5 fermions (4 up, 1 down) with linear attraction and Coulomb repulsion in 3D

In the 3D continuum (ħ = 1), 5 fermions (4 up, 1 down) have H = Σ pᵢ²/2 + Σ (1/(4rᵢⱼ) + rᵢⱼ), with 10 pairs. Bound the lowest energy E at zero total momentum.

Final and intermediate bounds are rounded outwards (lower ones down, upper ones up), with their coefficients rounded in the safe direction. Gaps come from the printed numbers.

1. Hall and Post's identity. At zero total momentum Σ pᵢ² = Σ (pᵢ − pⱼ)²/5, so H is 2/5 of a sum over pairs of h = −∇² + 5/(8r) + 5r/2. Total spin at least 3/2 makes at least 3·5·3/8 + 15/8 = 15/2 of the 10 pairs triplets on average, and those are odd in r. Odd levels lie higher, so that least number is the worst case.

2. A Coulomb envelope. Positive powers of r are convex in 1/r, so they lie above their tangents, and −∇² − g/r ≥ −g²/(2ℓ + 2)² at angular momentum ℓ.
Touching at r = 1, h ≥ −∇² + 5 − 1.875/r ≥ 5 − 1.875²/4 ≥ 4.1210 for even pairs.
Touching at r = 1.5, h ≥ −∇² + 7.5 − 5/r ≥ 7.5 − 5²/16 = 5.9375 for odd pairs.
So E ≥ 4.1210 + 3·5.9375 ≥ 21.933.

3. Local energies. If φu > 0 and Q = r(h − ε)(φu)/φ ≥ 0, then h ≥ ε at that angular momentum, by Barta's inequality. The polynomial u is the series solution of Q = 0, cut off and rounded down.
Even pairs are lowest at ℓ = 0.
ε = 4.5, φ = exp(−1.5r): Q = −ru″ − (2 − 3r)u′ + (3.625 − 6.75r + 2.5r²)u.
Then u = 1 + 1.81r gives Q ≥ 0.005 + 5.241r − 9.718r² + 4.525r³ ≥ 0, as 9.718² ≤ 4·5.241·4.525.
ε = 4.84, φ = exp(−2.5r): Q = −ru″ − (2 − 5r)u′ + (5.625 − 11.09r + 2.5r²)u.
Then u = 1 + 2.812r + 3.131r² + 1.686r³ gives Q ≥ 0.001 + 0.0015r + 0.004795r² + 7.0809r³ − 10.871r⁴ + 4.215r⁵ ≥ 0, as 10.871² ≤ 4·7.0809·4.215.
ε = 4.90, φ = exp(−2.9r): Q = −ru″ − (2 − 5.8r)u′ + (6.425 − 13.31r + 2.5r²)u.
Then u = 1 + 3.212r + 4.326r² + 3.143r³ + 1.266r⁴ gives Q ≥ 0.001 + 0.0007r + 0.00843r² + 0.012915r³ + 6.4869r⁴ − 8.9930r⁵ + 3.165r⁶ ≥ 0, as 8.9930² ≤ 4·6.4869·3.165.
Odd pairs are lowest at ℓ = 1.
ε = 6.1, φ = r·exp(−1.6r): Q = −ru″ − (4 − 3.2r)u′ + (7.025 − 8.66r + 2.5r²)u.
Then u = 1 + 1.75r gives Q ≥ 0.025 + 9.233r − 12.66r² + 4.375r³ ≥ 0, as 12.66² ≤ 4·9.233·4.375.
ε = 6.43, φ = r·exp(−2.5r): Q = −ru″ − (4 − 5r)u′ + (10.625 − 12.68r + 2.5r²)u.
Then u = 1 + 2.65r + 2.87r² + 1.56r³ gives Q ≥ 0.025 + 0.02625r + 0.01175r² + 10.20r³ − 12.61r⁴ + 3.9r⁵ ≥ 0, as 12.61² ≤ 4·10.20·3.9.
ε = 6.57, φ = r·exp(−3.5r): Q = −ru″ − (4 − 7r)u′ + (14.625 − 18.82r + 2.5r²)u.
Then u = 1 + 3.656r + 6.024r² + 5.896r³ + 3.779r⁴ + 1.629r⁵ + 0.4529r⁶ gives Q ≥ 0.001 + 0.001r + 0.00308r² + 0.00132r³ + 0.017155r⁴ + 0.001745r⁵ + 4.4351r⁶ − 4.4511r⁷ + 1.1322r⁸ ≥ 0, as 4.4511² ≤ 4·4.4351·1.1322.
The first polynomials give E ≥ 4.5 + 3·6.1 = 22.8, and the last E ≥ 4.90 + 3·6.57 = 24.61.

4. A trial state. Fill the unit oscillator's orbitals, labelled by Cartesian quanta: (0,0,0) (1,0,0) (0,1,0) (0,0,1) for spin up; (0,0,0) for spin down. The pair distribution follows from the form factors ⟨a|e^(ik·r)|b⟩, quoted without e^(−x/2), where x = k²/2. Each mode contributes the Laguerre polynomial Lₙ(y) on the diagonal, and the squared modulus (m!/n!)y^(n−m)[Lₘ^(n−m)(y)]² between m < n quanta, with y half the square of that component of k. The squared form factors between different orbitals average to x/3 for (0,0,0)(1,0,0), (0,0,0)(0,1,0), (0,0,0)(0,0,1); x²/15 for (1,0,0)(0,1,0), (1,0,0)(0,0,1), (0,1,0)(0,0,1).
Averaged over directions, the square of the diagonal form factors' sum is 25 − 10x + x².
Exchange removes the sum of all squared moduli, 4 + x² (spin up) and 1 (spin down).
Halving the rest, Σ⟨e^(ik·rᵢⱼ)⟩ = (10 − 5x)e^(−x). By Fourier transformation, xʲe^(−x) adds to ⟨rˢ⟩ the Gaussian's value times (−s/2)(1 − s/2)…(j − 1 − s/2).
In Σ⟨1/rᵢⱼ⟩ the powers of x count as 1, 1/2 times √(2/π), which gives (10 − 5/2)·√(2/π) ≤ 5.9842.
In Σ⟨rᵢⱼ⟩ the powers of x count as 1, −1/2 times 2√(2/π), which gives (10 + 5/2)·2√(2/π) ≤ 19.948.
No particle can lose a quantum, so the centre of mass is in its ground state, and the relative motion has the oscillator energy 3 + 6 = 9, half of it kinetic.

5. The upper bound. Stretching that state by t gives ⟨H⟩ ≤ 9/(2t²) + 1.4961/t + 19.948t. At t = 0.8, E ≤ 24.860.

Result: 24.61 ≤ E ≤ 24.860. Relative to the trial state's kinetic energy, (9/2)/0.8² ≈ 7.03, the gaps are 41.6% (Coulomb envelope), 29.3% (first polynomial) and 3.6% (last polynomial). The pair's numerical solution, which guided each ε, would give 24.833 (uncertified).